Effective mass along ∇z from the ground state's density, in a body-centred tetragonal lattice with space group I4₁22

In the infinite continuum, H = −∇² + (∇²√ρ)/√ρ has ground state √ρ, where

ρ = 1 + 0.35 C₁
C₁ = cos(2x + y) cos z − cos(2x − y) sin z + cos(x + 2y) cos z + cos(x − 2y) sin z

The coordinates are the phases of the reciprocal basis vectors, in which ∇² = ∂x² + ∂y² + 1.5∂z². For small k along ∇z the lowest band is φ|k|². Bound φ = m/m*, which is also a mean-field condensate's superfluid fraction at this density.

Bounds are rounded outwards (lower ones down, upper ones up). Percentages come from the printed numbers.

For periodic u, the state √ρ exp(iκ(z + u)) has energy κ²J, where J = ⟨ρ|∇(z + u)|²⟩ is a mean over the cell. The best u is exact to order κ², so φ = min J/1.5. Subdividing the cell proves 0.12 ≤ ρ ≤ 1.88, so φ ≥ 0.12. By Cauchy–Schwarz, any conserved current also gives a lower bound. A uniform one gives φ ≥ 1/⟨1/ρ⟩ ≥ 0.83, and straight streamlines (Leggett) the mean of each line's harmonic mean, φ ≥ 0.85. At fixed z, ρ averages to 1, so no u(z) improves on φ ≤ 1.

Any u has a residual r = ∇·ρ∇(z + u), and correcting it would lower J by exactly ⟨r (−∇·ρ∇)⁻¹ r⟩. Replacing ρ there by its extremes puts the minimum between J − R/0.12 and J − R/1.88, where R = ⟨r (−∇²)⁻¹ r⟩. These seven waves are needed, with −∇²f = tf:

wave | t | mean square
f₁ = cos(2x + y) sin z + cos(2x − y) cos z + cos(x + 2y) sin z − cos(x − 2y) cos z | 6.5 | 1
f₂ = cos x cos y sin 2z | 8 | 1/8
f₃ = cos 2x cos 2z − cos 2y cos 2z | 10 | 1/2
f₄ = sin 3x sin y cos 2z − sin x sin 3y cos 2z | 16 | 1/4
f₅ = cos 4x cos 2z − cos 4y cos 2z | 22 | 1/2
f₆ = cos 3x cos 3y sin 2z | 24 | 1/8
f₇ = sin 4x sin 2y sin 2z + sin 2x sin 4y sin 2z | 26 | 1/4

∇z·∇C₁ = −1.5 f₁. So u = 0 has r = −0.525 f₁ and R = 0.525²×1/6.5 ≈ 0.04240, giving 0.764 ≤ φ ≤ 0.985, which gains nothing from below. Next vary u in f₁.

−∇·(C₁∇f₁) = 4 f₂ − (5/2) f₃ − 8 f₄ + (11/2) f₅ + 12 f₆ − (13/2) f₇

With coefficient c₁, J = 1.5 + 1.05 c₁ + 6.5 c₁². Near its minimum, u = −0.081 f₁ has J ≈ 1.4576 and
r = 0.0015 f₁ + 0.1134 f₂ − 0.070875 f₃ − 0.2268 f₄ + 0.155925 f₅ + 0.3402 f₆ − 0.184275 f₇.
Then R ≈ 0.00274 (its largest parts being 29% from f₄, 22% from f₆ and 20% from f₅), so 0.956 ≤ φ ≤ 0.971. The best u has the symmetry of ∇z·∇ρ, and all such waves up to a cutoff give:

symmetrized waves in u | J/1.5 ≤ | φ ≥ | φ ≤ | width/(1 − φ) | time
3 with t ≤ 6.5 | 0.972 | 0.956 | 0.971 | 49% | 5 ms
7 with t ≤ 10.5 | 0.972 | 0.958 | 0.971 | 43% | 0.7 ms
17 with t ≤ 18.5 | 0.9709 | 0.9618 | 0.9703 | 28% | 1 ms
39 with t ≤ 32 | 0.9697 | 0.9684 | 0.9696 | 3.9% | 1 ms
88 with t ≤ 56 | 0.96948 | 0.96923 | 0.96947 | 0.79% | 6 ms
194 with t ≤ 96 | 0.969441 | 0.969405 | 0.969439 | 0.11% | 7 ms
427 with t ≤ 158.5 | 0.9694339 | 0.9694306 | 0.9694337 | 0.010% | 19 ms

So 1.0315300 ≤ m*/m ≤ 1.0315334. Second order in ρ − 1 gives 1 − 0.04240/1.5, which is provably too high, by about 7.5% of 1 − φ. Along ∇x, φ lies in [0.9483, 0.9485], so that direction is heavier.

Changing the modulation gives:

ρ | second order | certified φ
1 + 0.175 C₁ | 0.9929 | [0.9928, 0.9929]